CH₃ torsion in vinyl acetate: the A–E splitting

The CH₃ group of vinyl acetate (SMILES C=COC(C)=O), with the dihedrals O–C–O–C near 0° and C–C–O–C near 180°, turns about its C–C bond. In cm⁻¹, on 2π-periodic functions,

H = −5.42 d²/dφ² + V, V = 131(1 − cos 3φ)/2 − 8(1 − cos 6φ)/2.

V was fitted to MP2/def2-TZVP energies along a relaxed scan, and F = 5.42 comes from the reduced moment of inertia; the rounded numbers define H.

H mixes the waves exp(imφ) only within a class of m modulo 3. Let E_A and E_E be the lowest levels for m ≡ 0 and m ≡ 1, and bound δ = E_E − E_A. All claims are about this model, not about experiment.

Bounds, including derived ones, are rounded outwards (lower ones down, upper ones up). Widths, ratios and the difference of two Ritz values come from the printed numbers.

With c = cos 3φ, V = 57.5 − 65.5c + 8c² ≥ 0. The positive function exp(bc) has local energy Hψ/ψ = V + 48.78(bc − b²(1 − c²)). At b = 0.6 that is 39.9392 − 36.232c + 25.5608c², least at c = 0.709, so by Barta's inequality both levels are at least 27.09.

In plane waves the diagonal is 5.42m² + 61.5, and m is coupled to m ± 3 by −32.75 and to m ± 6 by 2. For E_E keep the 3 waves m = −2, 1, 4, whose diagonal entries are 83.18, 66.92, 148.22. The lowest eigenvector of this block is about (0.546, 0.807, 0.225), and gives E_E ≤ 35.63.

Since V ≥ 0 and E_E ≤ 35.7, on the omitted waves H − E_E is at least the diagonal matrix 5.42m² − 35.7, which is 99.8 at m = −5, 229.88 at m = 7, 311.18 at m = −8 and 506.3 at m = 10, and larger beyond. Eliminating them (a Schur complement) therefore takes at most Σₘ H_am H_mb/(5.42m² − 35.7) from the block, as a matrix in a and b. The corners lose 32.75²/99.8 + 2²/311.18 = 10.760 at m = −2 and 32.75²/229.88 + 2²/506.3 = 4.6736 at m = 4; the off-diagonal entries beside them lose −0.656 and −0.285, and the diagonal loses 0.0575 at m = 1. With 32.48 subtracted from its diagonal, the lowered block has the positive pivots 39.94, 8.594, 0.16. So E_E ≥ 32.48.

Keeping more waves of least |m| in each class gives:

waves | E_A | E_E | δ | width/final δ | time
1 | ≤ 61.5 | ≤ 67.0 | no bound | – | 1 ms
3 | [32.73, 34.08] | [32.48, 35.63] | [−1.6, 2.9] | 7.2 | 7 ms
5 | [33.1246, 33.1278] | [33.748, 33.767] | [0.620, 0.643] | 0.037 | 20 ms
7 | [33.1250628, 33.1250668] | [33.7517448, 33.7517460] | [0.6266780, 0.6266832] | 8.3×10⁻⁶ | 30 ms

With 1 wave the omitted floor, 48.78 at |m| = 3, is not above the rounded upper bound 61.5, so E_A has no Schur bound. Barta's bound misses E_A by 6.0, or 9.6 times δ, and the Schur bound overtakes it with 3 waves. The two levels' brackets separate with 5 waves. The difference of two Ritz values is no bound: with 3 waves it is 1.6. For vinyl acetate the splitting is 18.787 to 18.788 GHz, 0.116 of the free rotor's value 5.42 cm⁻¹.

Changing one thing at a time:

change | waves | E_A | δ | lower end/0.6266780
CD₃ (F = 2.81) | 9 | [24.513, 24.514] | [0.04779, 0.04780] | 0.0763
CT₃ (F = 1.94) | 11 | [20.501, 20.502] | [0.007437, 0.007438] | 0.0119
cos 6φ term dropped | 9 | [36.211, 36.212] | [0.586803, 0.586804] | 0.936
coefficient 131 lowered to 110 | 7 | [29.408, 29.409] | [0.9232, 0.9233] | 1.47
coefficient 131 raised to 150 | 7 | [36.181, 36.182] | [0.4468, 0.4469] | 0.713

Without the term in cos 6φ H is Mathieu's operator with q = 131/48.78 ≈ 2.68553. The deep-well formula 292.68·√(2/π)·q^(3/4)·exp(−4√q) gives 0.6971, which is 1.19 times the certified 0.586803.

Gaps and ratios use the printed bounds unless stated. Intermediate decimals and uncertified values are each rounded from full precision. The final splitting is the row with 7 waves.